A strict-correlation bound on the ground state of four electrons hopping on 9 sites of a square lattice

A finite lattice model has four spin-polarized electrons, at most one per site. The sites are A (0,0), B (1,0), C (0,1), D (1,1), E (2,1), F (0,2), G (1,2), H (2,2), J (2,3):

  A B
  C D E
  F G H
      J

The gate-screened pair energy 200(1/r − 1/√(r² + 36)) is rounded to w = 167, 109, 68, 58, 41, 34, 27 at squared distances r² = 1, 2, 4, 5, 8, 10, 13. An attraction −w to each of A, B and C (−240 on the site itself) gives the rounded site energies v = A −574, B −516, C −516, D −443, E −235, F −293, G −235, H −157, J −102. With n_i counting the particles on site i, the Hamiltonian is Ĥ = T + Σ v_i n_i + W, where W is the total repulsion and T hops with amplitude −t = −50 along the bonds AB, AC, BD, CD, CF, DE, DG, EH, FG, GH, HJ. E₀ is its lowest eigenvalue.

Bounds are rounded outwards (lower ones down, upper ones up). Gaps come from the printed numbers.

The pair energies are
    B   C   D   E   F   G   H   J
A 167 167 109  58  68  58  41  27
B     109 167 109  58  68  58  34
C         167  68 167 109  58  41
D             167 109 167 109  58
E                  58 109 167  68
F                     167  68  58
G                         167 109
H                             167

Upper bounds. Without hopping, a best configuration (list of occupied sites) is ABCD, with repulsion 167 + 167 + 109 + 109 + 167 + 167 = 886 and site energy −2049, so E₀ ≤ −1163. A trial vector from diagonalizing 126 states gives E₀ ≤ −1322.62, with ⟨n⟩ = A 0.98, B 0.91, C 0.76, D 0.25, E 0.22, F 0.19, G 0.18, H 0.39, J 0.13 (rounding makes them total 4.01). Gaps are relative to the 159.62 that hopping gains.

Lower bounds. For any potential u, Ĥ = (T + Σ (v_i + u_i) n_i) + (W − Σ u_i n_i). The first part describes free fermions, and is at least the sum of its lowest filled levels, which are rounded down here. The second is classical, and is at least its minimum over the 126 configurations.
1. Take u = 0. The filled levels sum to −633.17 − 524.28 − 516.93 − 410.63 = −2085.01. The classical minimum is 337, at AEFJ. So E₀ ≥ −1748.01 (gap 267%).
2. Take u = −v, which leaves bare hopping. The filled levels sum to −135.29 − 80.11 − 46.54 − 24.79 = −286.73. The classical minimum is 886 − 2049 = −1163, at ABCD (tied with ABCE, ABCF, ABCG, ABCH and ABCJ). So E₀ ≥ −1449.73 (gap 80%).
3. Take the mean field of the trial occupations, Σ_{j≠i} w_ij ⟨n_j⟩, rounded and shifted: u = (148, 149, 185, 309, 140, 136, 164, 52, 0). The filled levels sum to −474.13 − 357.90 − 331.09 − 203.13 = −1366.25. The classical minimum is 569 − 733 = −164, at ADEF (tied with ADFJ). So E₀ ≥ −1530.25 (gap 130%).
4. Maximize over u, which is Kohn–Sham theory with the strictly correlated functional, and round: u = (262, 269, 283, 314, 154, 123, 154, 76, 0). The filled levels sum to −365.11 − 262.28 − 244.03 − 178.22 = −1049.64. The classical minimum is 678 − 968 = −290, at ABCE (tied with ABCG, ABCH, ABDF, ABEF, ACDJ and BCDJ). So E₀ ≥ −1339.64 (gap 11%).

Before u is rounded, mixtures of the free ground states and of the classical minima share one density, A 0.97, B 0.88, C 0.75, D 0.27, E 0.16, F 0.25, G 0.23, H 0.34, J 0.14 (uncertified; rounding makes them total 3.99). The determinant of the filled levels is itself a trial state, with energy at most −1316.5. The gap of 17.02 has two sources: the trial vector lies 3.52 above step 4's sum of levels and 13.50 above its classical minimum. Eight of the vector's likeliest configurations are
configuration | repulsion W | Σu | W − Σu above its minimum | probability
ABCH | 167 + 167 + 41 + 109 + 58 + 58 = 600 | 890 | 0 | 0.248
ABCE | 167 + 167 + 58 + 109 + 109 + 68 = 678 | 968 | 0 | 0.138
ABCG | 167 + 167 + 58 + 109 + 68 + 109 = 678 | 968 | 0 | 0.128
ABCD | 167 + 167 + 109 + 109 + 167 + 167 = 886 | 1128 | 48 | 0.075
ABCJ | 167 + 167 + 27 + 109 + 34 + 41 = 545 | 814 | 21 | 0.073
ABFH | 167 + 68 + 41 + 58 + 58 + 68 = 460 | 730 | 20 | 0.060
ABEF | 167 + 58 + 68 + 109 + 58 + 58 = 518 | 808 | 0 | 0.043
ACDH | 167 + 109 + 41 + 167 + 58 + 109 = 651 | 935 | 6 | 0.034

Changing the hopping, with u optimized anew and each gap relative to that hopping's gain:
t | E₀ ≥, with u = 0 | E₀ ≥, best u | E₀ ≤ | gap
3 | −1712.2 | −1170.70 | −1169.94 | 11%
10 | −1713.5 | −1192.89 | −1187.66 | 21%
30 | −1724.8 | −1263.30 | −1248.72 | 17%
50 | −1748.1 | −1339.64 | −1322.62 | 11%
100 | −1867.8 | −1567.13 | −1543.96 | 6.1%
300 | −2843.9 | −2650.43 | −2598.93 | 3.6%